Tangent bounds for a 2D quantum dot with 5 spin-polarized electrons at coupling 1

In the 2D continuum and in oscillator units, 5 spin-polarized electrons have H = Σ (pᵢ² + rᵢ²)/2 + Σ 1/rᵢⱼ, with ten pairs. Bound the lowest energy E.

Final and intermediate bounds are rounded outwards (lower ones down, upper ones up), with their coefficients rounded in the safe direction. Gaps come from the printed bounds.

1. No repulsion. The shells hold 1, 2, 2, with six quanta in all, so E ≥ 6 + 5 = 11.

2. One tangent. 1/r is convex in r², so 1/r ≥ 3/(2d) − r²/(2d³) for any d > 0, which leaves a solvable oscillator. The sum of rᵢⱼ² is the particle number times the sum of squared distances from the centre of mass, so only the relative modes soften, to a frequency Ω. Here Ω² = 1 − 5/d³ and the constant is 15/d. Filling shells, the relative modes give at least 10Ω. At and near the optimized d:
d = 2.2: Ω = √(1 − 5/2.2³) ≥ 0.7283 and E ≥ 1 + 10·0.7283 + 15/2.2 ≥ 15.101
d = 2.5: Ω = √(1 − 5/2.5³) ≥ 0.8246 and E ≥ 1 + 10·0.8246 + 15/2.5 = 15.246
d = 3.1: Ω = √(1 − 5/3.1³) ≥ 0.9122 and E ≥ 1 + 10·0.9122 + 15/3.1 ≥ 14.960

3. A determinant. Fill the unit oscillator's orbitals, labelled by right and left circular quanta: (0,0) (1,0) (0,1) (2,0) (0,2) for all spins parallel. The pair distribution follows from the form factors ⟨a|e^(ik·r)|b⟩, quoted without e^(−x/2), where x = k²/2. Each mode contributes the Laguerre polynomial Lₙ(y) on the diagonal, and the squared modulus (m!/n!)y^(n−m)[Lₘ^(n−m)(y)]² between m < n quanta, with y = x/2. The squared form factors between different orbitals are x/2 for (0,0)(1,0), (0,0)(0,1); x²/8 for (0,0)(2,0), (0,0)(0,2); x²/4 for (1,0)(0,1); x − x²/2 + x³/16 for (1,0)(2,0), (0,1)(0,2); x³/16 for (1,0)(0,2), (0,1)(2,0); x⁴/64 for (2,0)(0,2).
The diagonal form factors sum to 5 − 3x + x²/4, whose square is 25 − 30x + 23x²/2 − 3x³/2 + x⁴/16.
Exchange removes the sum of all squared moduli, 5 + 2x² + x⁴/16.
Halving the rest, Σ⟨e^(ik·rᵢⱼ)⟩ = (10 − 15x + 19x²/4 − 3x³/4)e^(−x). By Fourier transformation, xʲe^(−x) adds to ⟨rˢ⟩ the Gaussian's value times (−s/2)(1 − s/2)…(j − 1 − s/2).
In Σ⟨1/rᵢⱼ⟩ the powers of x count as 1, 1/2, 3/4, 15/8 times √(π/2), which gives (10 − 15/2 + 57/16 − 45/32)·√(π/2) ≤ 5.8358.
No particle can lose a quantum, so the centre of mass is in its ground state, and the relative motion has the oscillator energy 6 + 4 = 10, half of it kinetic.

4. The upper bound. Stretching only the relative coordinates by t gives ⟨H⟩ ≤ 1 + 5/t² + 5t² + 5.8358/t. At t = 1.14, E ≤ 16.465.

Result: 15.246 ≤ E ≤ 16.465. The gap is 22.3% of the trial energy's rise above step 1, 5.465. The trial state's pairs have an rms distance of 1.14·√(5·10/10) ≈ 2.55 and a mean 1/r of 0.512, where step 2's tangent at d = 2.5 credits them with 0.392.

The single tangent and the same determinant at other couplings, with gaps relative to the upper bound's rise above 11:
Coupling 0.2: 11.8845 ≤ 1 + 10·√(1 − 1/2.3³) + 3/2.3 ≤ E ≤ 1 + 5(1.03² + 1/1.03²) + 1.16716/1.03 ≤ 12.1507, a gap of 23.1%
Coupling 0.6: 13.5986 ≤ 1 + 10·√(1 − 3/2.4³) + 9/2.4 ≤ E ≤ 1 + 5(1.08² + 1/1.08²) + 3.50148/1.08 ≤ 14.3609, a gap of 22.7%
Coupling 1.5: 17.225 ≤ 1 + 10·√(1 − 7.5/2.6³) + 22.5/2.6 ≤ E ≤ 1 + 5(1.2² + 1/1.2²) + 8.7537/1.2 ≤ 18.967, a gap of 21.9%
Coupling 2.5: 20.954 ≤ 1 + 10·√(1 − 12.5/2.8³) + 37.5/2.8 ≤ E ≤ 1 + 5(1.3² + 1/1.3²) + 14.5895/1.3 ≤ 23.632, a gap of 21.2%
Coupling 5: 29.306 ≤ 1 + 10·√(1 − 25/3.2³) + 75/3.2 ≤ E ≤ 1 + 5(1.53² + 1/1.53²) + 29.179/1.53 ≤ 33.912, a gap of 20.1%

Second case. 5 spin-polarized electrons have H = Σ (pᵢ² + rᵢ²)/2 + Σ 8/rᵢⱼ, with ten pairs.

1. No repulsion. As in the last case.

2. One tangent. Here Ω² = 1 − 40/d³ and the constant is 120/d. Filling shells, the relative modes give at least 10Ω. At and near the optimized d:
d = 3.6: Ω = √(1 − 40/3.6³) ≥ 0.3777 and E ≥ 1 + 10·0.3777 + 120/3.6 ≥ 38.11
d = 4.5: Ω = √(1 − 40/4.5³) ≥ 0.7490 and E ≥ 1 + 10·0.7490 + 120/4.5 ≥ 35.15

3. A determinant. As in the last case.

4. The upper bound. Stretching only the relative coordinates by t gives ⟨H⟩ ≤ 1 + 5/t² + 5t² + 46.687/t. At t = 1.74, E ≤ 44.63.

Result: 38.11 ≤ E ≤ 44.63. The gap is 19.4% of the trial energy's rise above step 1, 33.63. The trial state's pairs have an rms distance of 1.74·√(5·10/10) ≈ 3.89 and a mean 1/r of 0.335, where step 2's tangent at d = 3.6 credits them with 0.254.

The single tangent and the same determinant at other couplings, with gaps relative to the upper bound's rise above 11:
Coupling 1.6: 17.612 ≤ 1 + 10·√(1 − 8/2.6³) + 24/2.6 ≤ E ≤ 1 + 5(1.2² + 1/1.2²) + 9.33728/1.2 ≤ 19.454, a gap of 21.8%
Coupling 4.8: 28.678 ≤ 1 + 10·√(1 − 24/3.17³) + 72/3.17 ≤ E ≤ 1 + 5(1.5² + 1/1.5²) + 28.01184/1.5 ≤ 33.147, a gap of 20.2%
Coupling 12: 48.55 ≤ 1 + 10·√(1 − 60/4.04³) + 180/4.04 ≤ E ≤ 1 + 5(1.96² + 1/1.96²) + 70.0296/1.96 ≤ 57.24, a gap of 18.8%
Coupling 20: 66.77 ≤ 1 + 10·√(1 − 100/4.72³) + 300/4.72 ≤ E ≤ 1 + 5(2.3² + 1/2.3²) + 116.716/2.3 ≤ 79.15, a gap of 18.2%
Coupling 40: 104.31 ≤ 1 + 10·√(1 − 200/5.9³) + 600/5.9 ≤ E ≤ 1 + 5(2.9² + 1/2.9²) + 233.432/2.9 ≤ 124.14, a gap of 17.5%